One biased qubit and one mode with transverse coupling

With Pauli matrices X, Y, Z and an untruncated oscillator a, in units of a's quantum,
H = 0.5X + Z + a†a + 0.5X(a + a†).
Bound the ground energy E from below, by sums of squares and by constraints on the ground state's moments.

Bounds are rounded outwards (lower ones down, upper ones up). Gaps and percentages come from the printed numbers, unless stated otherwise.

H is real. A Ritz state with up to 6 quanta gives E ≤ −1.23972639, which is S ≈ 0.122 below the uncoupled level at −1.118. Dropping the square A†A with A = 0.5X + a leaves −0.25 + 0.5X + Z, so E ≥ −1.3681, a gap of 1.1 S.

Any other squares A†A may be dropped too, if what remains acts on the qubit alone. Letting A combine a, a† and qubit operators of the same symmetry gives −1.2438, closing 97% of that gap. Further terms in A, the best pair first, with the runners-up in brackets:
Za and Za†: −1.2411, 99% closed (in their place, the pair with Xa would reach about −1.2414 and that with iYa −1.2438).
Xa and Xa†: −1.239806, 99.9% closed (in their place, the pair with iYa would reach about −1.239806).

Pruned and rounded, such a certificate is H = R + Σ Qᵢⱼvᵢ†vⱼ, with Q positive semidefinite and given by its lower triangle:
v = (X, iY, Z, a, a†),
Q = [0.537; −0.5, 0.533; −0.198, 0.25, 0.137; 0.38, −0.138, 0.07, 0.962; 0.12, −0.138, −0.07, 0, 0.038].
Expanding reproduces H's terms with oscillators, here up to adjoints:
Xa: 0.38 + 0.12 = 0.5
a†a: 0.962 + 0.038 = 1
iYa: 0.138 − 0.138 = 0
Za: 0.07 − 0.07 = 0
What remains is R = −1.245, so E ≥ −1.245. This short version closes 96% of the first gap.

Allowing every A that is linear in the oscillator is the same as minimizing ⟨H⟩ over moments of degree 2 with all ⟨A†A⟩ ≥ 0, and gives −1.239806. An eigenstate also has ⟨[H, O]⟩ = 0, which that optimum violates. Of the most violated cases, these four gain most, with shares from unrounded bounds:
[H, Xa²] = −a − 2Xa² + 2iYa² has the mean −0.0033. Imposed alone, it closes 1.7% of what is left.
[H, Za] = −0.5iY − iYa − Za − i(Ya² + Ya†a) has the mean 0.0013. Imposed alone, it closes under 1% of what is left.
[H, iYa] = −0.5Z + 2Xa − iYa − Za − Za² − Za†a has the mean 0.0015. Imposed alone, it closes under 1% of what is left.
[H, Xa] = −0.5 − Xa + 2iYa has the mean 7.9e-4. Imposed alone, it closes under 1% of what is left.
A ground state has ⟨O†[H, O]⟩ ≥ 0 as well, since O cannot lower its energy. One case limits the fourth moment:
O = a²: ⟨Xa†²a + 2a†²a²⟩ ≤ 0.

In the table O runs over the products whose commutator fits the degree, and ⟨Oᵢ†[H, Oⱼ]⟩ is a positive matrix.
constraints | moments | lower bound | gap/S | time
degree 2: squares | 13 | −1.239806 | 6.5e-4 | 7 ms
and [H, O] | 13 | −1.239769 | 3.5e-4 | 8 ms
and O†[H, O] | 13 | −1.239769 | 3.5e-4 | 10 ms
degree 4: squares alone | 32 | −1.239806 | 6.5e-4 | 20 ms
and O†[H, O] for O = a² | 32 | −1.2397277 | 1.1e-5 | 10 ms
and [H, O] | 32 | −1.23972732 | 7.6e-6 | 10 ms
and O†[H, O] | 32 | −1.23972641 | 1.6e-7 | 20 ms
Squares of degree 4 alone gain nothing, as their quartic terms cannot cancel. The solver's residuals are bounded with the ground state's ‖aᵏψ‖ ≤ 0.5ᵏ, which follows from taking those powers for O. Maximizing ⟨H⟩ under the last row's constraints gives E ≤ −1.2397264 with no trial state, which beats the Ritz bound that the gaps are taken from.

With ⟨H⟩ held below the Ritz bound, the sixth row encloses these moments of the equal mixture of ground states:
moment | first row's optimum (uncertified) | proved
⟨X⟩ | −0.549 | [−0.5494, −0.5493]
⟨Z⟩ | −0.796 | [−0.7962, −0.7961]
⟨Xa⟩ | −0.265 | [−0.2646, −0.2645]
⟨a²⟩ | 0.132 | [0.1322, 0.1323]
⟨a†a⟩ | 0.096 | [0.0956, 0.0957]